Glauber dynamics of the Ising ferromagnet in a field on the kagome lattice

Every site of the kagome lattice (each site has 4 neighbours) has a spin + or −. A configuration's weight has a factor 3/2 per bond with equal spins and 5 per +. At rate 1 each site is redrawn given the rest. Bound the generator's least nonzero decay rate Δ, for all large periodic systems whose sides are multiples of 6 cells.

All bounds and ranges are rounded outwards (lower limits down, upper ones up). The percentage width comes from the printed bounds.

Dobrushin's bound. A one-site difference between two coupled copies heals at rate 1. It spreads to a neighbour no faster than its influence, the total variation by which it changes that neighbour's law. So Δ ≥ 1 − Σ influence. Throughout, outside neighbours are treated as independent, even if shared or adjacent, which only adds cases. A site's law, as one neighbour (the partner) changes, with one row for each value of its odds:
other neighbours | odds +:− without the partner | P(+) if the partner is +, − | influence
+++ | 135:8 | 405/421, 45/49 | 900/20629
++− | 15:2 | 45/49, 5/6 | 25/294
+−− | 10:3 | 5/6, 20/29 | 25/174
−−− | 40:27 | 20/29, 80/161 | 900/4669
With the largest influences rounded up, 1 − (4·0.1928) gives Δ ≥ 0.2288.

Pairs. Minus the generator is a sum H of projectors hₓ = 1 − (conditional average over site x), which commute unless adjacent, so H² ≥ H + Σ{h,h′} over bonds. Also {h,h′} ≥ −c(h + h′), with c the two sites' maximal correlation given the rest. The largest distinct values:
their odds without each other | joint weights | c²
40:27, 40:27 | [[1600,720], [720,729]] | 648000²/(2320·1449·2320·1449) = 0.03716
So the largest c equals the largest influence, and this gains nothing on Dobrushin.

The coefficient of h may depend on the other sites, which h leaves alone. An exact check shows {h,h′} + ah + a′h′ ≥ 0 with these a, listed by the site's odds without its partner, for partner +, −:
135:8 → 0.09, −0.04; 15:2 → 0.14, −0.04; 40:27 → 0.44, 0.09; 10:3 → 0.23, −0.02
Over its bonds, a site's a add up to 4·0.09 = 0.36 amid ++++; −0.04 + 3·0.14 = 0.38 amid +++−; −2·0.04 + 2·0.23 = 0.38 amid ++−−; 0.44 − 3·0.02 = 0.38 amid +−−−; 4·0.09 = 0.36 amid −−−−. The largest possible sum is 0.38, so Δ ≥ 0.62.

Clusters. A semidefinite program shares the products in H² among the bonds and the connected sets of k sites, so that each set's Σb{h,h′} + Σah is ≥ 0 for every boundary. Then Δ ≥ 1 − Σa, summed over the sets that contain a site.
k | shapes | boundary cases | Δ ≥ (each a constant) | Δ ≥ (each a depends on the neighbours) | unknowns in the latter | seconds
2 | 1 | 10 | 0.2289 | 0.641 | 8 | 0.01
3 | 2 | 50 | 0.360 | 0.717 | 37 | 0.05
4 | 2 | 136 | 0.427 | 0.761 | 68 | 0.8
5 | 4 | 517 | 0.534 | 0.787 | 154 | 24
Without the positive products of non-neighbours, k = 5 gives 0.718.

Upper bound. Δ ≤ ⟨H²⟩/⟨H⟩ for any test function. Take Σεₓuₓ, with u = 1, −1 on +, − and ε of one sign. With dₓ = hₓuₓ, the ratio is 1 + 2Σ_bonds Re(ε*ε′)⟨dd′⟩/Σ_sites |ε|²⟨d²⟩. Each average lies between its extremes over all boundary conditions of a surrounding patch:
patch | ⟨d²⟩ | ⟨dd′⟩ | Δ ≤
7 sites (0.01 s) | 0.174 to 0.272 | −0.0213 to −0.0088 | 0.871
10 sites (0.01 s) | 0.175 to 0.229 | −0.0158 to −0.009 | 0.843
14 sites (0.02 s) | 0.176 to 0.189 | −0.0122 to −0.009 | 0.810
20 sites (0.3 s) | 0.176 to 0.183 | −0.00976 to −0.00915 | 0.800
Per cell, the last is 1 + (−12·0.00915)/(3·0.183). So 0.787 ≤ Δ ≤ 0.800, a width of 1.6% of the upper bound.